Lower bounds from smaller clusters, for charges (+2, +2, −1, −1, −2) of masses (5, 1.5, 1.5, 1, 1) in a plane

Five point charges move in a continuous plane, with H = Σ pᵢ²/2mᵢ + Σᵢ<ⱼ qᵢqⱼ/rᵢⱼ and ħ = 1. Particles 1 to 5 have charges +2, +2, −1, −1, −2 and masses 5, 1.5, 1.5, 1, 1. E is the bottom of the spectrum, at zero total momentum. Labels such as 13 name groups of particles. Bound E by splitting H.

Bounds are rounded outwards (lower ones down, upper ones up), with each ν in the sums over pairs rounded down. Gaps, and percentages of them, come from the printed numbers.

If H is split into pieces, E is at least the sum of their ground energies. An attraction −g/r with kinetic energy νk²/2, where the momentum k is conjugate to the separation, has the ground energy −2g²/ν. An isolated pair has ν = 1/mᵢ + 1/mⱼ:
attracting pairs | g | ν | energy alone
13 | 2 | 13/15 | −9.231
14 | 2 | 1.2 | −20/3
15 | 4 | 1.2 | −80/3
23 | 2 | 4/3 | −6
24 | 2 | 5/3 | −4.8
25 | 4 | 5/3 | −19.2

Drop the repulsions (12, 34, 35, 45) and divide each particle's kinetic energy equally among its attractions. Rounded down, the pairs get ν₁₃ = 0.4; ν₁₄ = ν₁₅ = 17/30; ν₂₃ = 5/9; ν₂₄ = ν₂₅ = 13/18, so E ≥ −2[4/0.4 + 4/(17/30) + 16/(17/30) + 4/(5/9) + 4/(13/18) + 16/(13/18)] ≥ −160.38. Better, particle 1 gives 0.36 to 13 and 0.64 to 15; 2 gives 0.16 to 23 and 0.84 to 25; 3 gives 0.52 to 13 and 0.48 to 23; 4 gives 0.5 to 14 and 0.5 to 24; 5 gives 0.72 to 15 and 0.28 to 25. Then ν₁₃ = 0.4186; ν₁₄ = ν₂₄ = 0.5; ν₁₅ = 0.848; ν₂₃ = 0.4266; ν₂₅ = 0.84, and E ≥ −2[4/0.4186 + 2 × 4/0.5 + 16/0.848 + 4/0.4266 + 16/0.84] ≥ −145.70.

At zero total momentum p₁ can be eliminated, and any combination Σcₙpₙ with cⱼ − cᵢ = 1 (and c₁ = 0) is conjugate to the separation of i and j. A semidefinite program picks
k₁₃ = 0.28p₂ + p₃ + 0.18p₄ + 0.14p₅, ν₁₃ = 0.585
k₁₄ = 0.19p₂ + 0.12p₃ + p₄ + 0.1p₅, ν₁₄ = 0.73
k₁₅ = 0.41p₂ + 0.21p₃ + 0.22p₄ + p₅, ν₁₅ = 0.971
k₂₃ = −0.45p₂ + 0.55p₃ − 0.08p₄ − 0.1p₅, ν₂₃ = 0.673
k₂₄ = −0.32p₂ − 0.05p₃ + 0.68p₄ − 0.07p₅, ν₂₄ = 0.797
k₂₅ = −0.59p₂ − 0.13p₃ − 0.14p₄ + 0.41p₅, ν₂₅ = 1.172
To three decimals, Σνk² is 0.861p₂² + 0.864p₃² + 1.192p₄² + 1.197p₅² + 0.4p₂·p₃ + 0.407p₂·p₄ + 0.399p₂·p₅ + 0.405p₃·p₄ + 0.396p₃·p₅ + 0.403p₄·p₅, and twice the kinetic energy is 0.867p₂² + 0.867p₃² + 1.2p₄² + 1.2p₅² + 0.4p₂·p₃ + 0.4p₂·p₄ + 0.4p₂·p₅ + 0.4p₃·p₄ + 0.4p₃·p₅ + 0.4p₄·p₅. Unrounded, the latter minus the former is positive semidefinite. So E ≥ −2[4/0.585 + 4/0.73 + 16/0.971 + 4/0.673 + 4/0.797 + 16/1.172] ≥ −106.82.

A triple can also keep part of a repulsion. Each takes a positive part of the kinetic form, which fixes its three ν (rounded here, with their shares of the isolated values; the rest of each is spent in triples that lack that pair). Its energy is at least inf (hφ)/φ for its Hamiltonian h and any φ > 0 (Barta). Here log φ is a polynomial of 255 terms in compactified distances, and Bernstein expansions verify the infimum. With optimized shares:
134: potential −0.18/r₁₃ − 0.24/r₁₄ + 0.25/r₃₄, with ν₁₃ = 0.06192 (7.1%), ν₁₄ = 0.10312 (8.6%), ν₃₄ = 0.05360 (3.2%). Its pair 14 alone would have −1.117, and the triple is above −1.136.
135: potential −1.22/r₁₃ − 0.96/r₁₅ + 1.36/r₃₅, with ν₁₃ = 0.4025 (46%), ν₁₅ = 0.2570 (21%), ν₃₅ = 0.1779 (11%). Its pair 13 alone would have −7.396, and the triple is above −7.527.
145: potential −1.42/r₁₄ − 0.88/r₁₅ + 1.32/r₄₅, with ν₁₄ = 0.5812 (48%), ν₁₅ = 0.2448 (20%), ν₄₅ = 0.3335 (17%). Its pair 14 alone would have −6.939, and the triple is above −7.044.
234: potential −0.54/r₂₃ − 0.78/r₂₄ + 0.75/r₃₄, with ν₂₃ = 0.2391 (18%), ν₂₄ = 0.4092 (25%), ν₃₄ = 0.0932 (5.6%). Its pair 24 alone would have −2.974, and the triple is above −3.041.
235: potential −0.68/r₂₃ − 0.44/r₂₅ + 0.64/r₃₅, with ν₂₃ = 0.3180 (24%), ν₂₅ = 0.1705 (10%), ν₃₅ = 0.0492 (3.0%). Its pair 23 alone would have −2.908, and the triple is above −2.951.
245: potential −0.8/r₂₄ − 0.44/r₂₅ + 0.68/r₄₅, with ν₂₄ = 0.4287 (26%), ν₂₅ = 0.1650 (9.9%), ν₄₅ = 0.1068 (5.3%). Its pair 24 alone would have −2.986, and the triple is above −3.040.
123: potential −0.6/r₁₃ − 0.78/r₂₃ + 0.6/r₁₂, with ν₁₃ = 0.2914 (34%), ν₂₃ = 0.4254 (32%), ν₁₂ = 0.0315 (3.6%). Its pair 23 alone would have −2.860, and the triple is above −4.061, by a smaller φ of 71 terms.
124: potential −0.34/r₁₄ − 0.42/r₂₄ + 0.24/r₁₂, with ν₁₄ = 0.2396 (20%), ν₂₄ = 0.3056 (18%), ν₁₂ = 0.0143 (1.7%). Its pair 24 alone would have −1.154, and the triple is above −1.895, by a smaller φ of 71 terms.
125: potential −2.16/r₁₅ − 3.12/r₂₅ + 3.16/r₁₂, with ν₁₅ = 0.6720 (56%), ν₂₅ = 1.1751 (71%), ν₁₂ = 0.1787 (21%). Its pair 25 alone would have −16.57, and the triple is above −16.840.
So E ≥ −1.136 − 7.527 − 7.044 − 3.041 − 2.951 − 3.040 − 4.061 − 1.895 − 16.840 ≥ −47.54.

From above, 300 correlated Gaussians give E ≤ −37.50, in ball arithmetic. Relative to that energy:
pieces | E ≥ | gap | seconds
pairs, equal shares | −160.38 | 328% | –
pairs, tuned shares | −145.70 | 289% | –
pairs, mixed momenta | −106.82 | 185% | 0.05
triples | −47.54 | 27% | 690
Thus −47.54 ≤ E ≤ −37.50, from the row for triples. Triples close 86% of the gap that pairs leave.

The rest is uncertified. The triples' own trial energies add up to −46.41, so up to about 11% of their gap comes from bounding them, and the rest from the splitting. With the repulsions dropped, the best triples would give about −101. In the Gaussian state the repulsion is 16.2 (12), 2.94 (34), 8.28 (35) and 6.50 (45), or 49% of the pairs' gap of 69.32. Each triple's mean in that state exceeds its bound. The last column is the loss, relative to |E|, of the best splitting without that triple and its copies.
triple | mean | excess, over all copies | loss without it
134 | −0.733 | 0.403 | under 0.5%
135 | −6.041 | 1.486 | 6.0%
145 | −5.767 | 1.277 | 4.4%
234 | −1.877 | 1.164 | 1.1%
235 | −1.754 | 1.197 | 1.9%
245 | −1.983 | 1.057 | 1.7%
123 | −2.887 | 1.174 | 1.9%
124 | −1.235 | 0.660 | under 0.5%
125 | −15.228 | 1.612 | 38%

The relaxations' optimal ⟨1/r⟩, beside the Gaussian state's:
pairs | coupling | pairs' optimum | triples' optimum | Gaussians
12 | +4 | dropped | 3.5 | 4.06
13 | −2 | 13.7 | 7.5 | 5.88
14 | −2 | 11.0 | 6.1 | 4.08
15 | −4 | 16.5 | 9.7 | 11.2
23 | −2 | 11.9 | 6.3 | 5.27
24 | −2 | 10.0 | 5.5 | 4.06
25 | −4 | 13.7 | 7.4 | 6.41
34 | +1 | dropped | 2.3 | 2.94
35 | +2 | dropped | 2.7 | 4.14
45 | +2 | dropped | 2.5 | 3.25